Young-diagram inequalities for the SU(4) double comb

For each n ∈ ℤ, the sites aₙ, bₙ and cₙ have four states (colours), P swaps two sites, and

H = Σₙ [−2 P(bₙ, bₙ₊₁) + 3 [P(aₙ, bₙ) + P(bₙ, cₙ)]].

Bound the ground-state energy per cell, e, in exact rationals.

Bounds and percentage ranges are rounded outwards (lower ends down, upper ends up), but values after ≈ are rounded to the nearest. The gap and percentages come from the printed bounds.

Averaged over n, let x = ⟨P(bₙ, bₙ₊₁)⟩ and y = ⟨P(aₙ, bₙ) + P(bₙ, cₙ)⟩/2, so that e = −2x + 6y. A block here is two groups of sites, with one coupling inside each and one between them. The sum P(A) of all swaps in a group equals Σ(column − row) over the boxes of its Young diagram, which has at most four rows and is written by row lengths. The swaps across are P(A; B) = P(A ∪ B) − P(A) − P(B), and α⊗β → γ gives the diagrams of A, B and A ∪ B. A block's lowest level, averaged over its images under the lattice's symmetries, is a linear inequality on the means, and a linear program combines these.

Single bonds give x ≤ 1 and y ≥ −1, so e ≥ −2 − 6 = −8. Such blocks of three, four, five or six gain nothing in x and y alone.

All two-group blocks of up to six among seven consecutive sites (ordered a₁, b₁, c₁, a₂, …), with 10 unknowns, stay at −8.

From above, take products of antisymmetrized blocks. A swap is −1 inside one, and between blocks its mean is the chance of equal colours. Periods of 1, 2, 3 and 4 cells were searched.
- Single sites, repeated every cell: give colour 1 to a₁, c₁ and colour 2 to b₁. Then x = 1 and y = 0, so e ≤ −2.
- Pairs, repeated every cell: antisymmetrize b₁c₁ in colours {1, 2}; give colour 3 to a₁. Then x = 1/2 and y = (0 − 1)/2 = −1/2, so e ≤ −4.
- Up to four sites, repeated every cell: antisymmetrize a₁b₁c₁ in colours {1, 2, 3}. Then x = 1/3 and y = −1, so e ≤ −20/3 ≈ −6.6667.

Numerically, weighted clusters of 8 sites certify e ≥ −6.863 (2 s for the best cluster tried), and a matrix-product state of bond dimension 32 certifies e ≤ −6.847 (4 s). The gap between the rational bounds −8 and −20/3 is 1.33, about 17% of the best upper bound's depth below the infinite-temperature energy of 1. By the numerical bounds, the rational lower bound's own error is 85 to 87% of that gap.

The matrix-product state has x = 0.5060 and y = −0.9726 (uncertified). Its excess over −8 is the sum of each inequality's slack times its multiplier:

inequality | slack | multiplier | product
x ≤ 1 | 0.4940 | 2 | 0.9880
y ≥ −1 | 0.0274 | 6 | 0.1644

These products, from the rounded means, add up to 1.1524.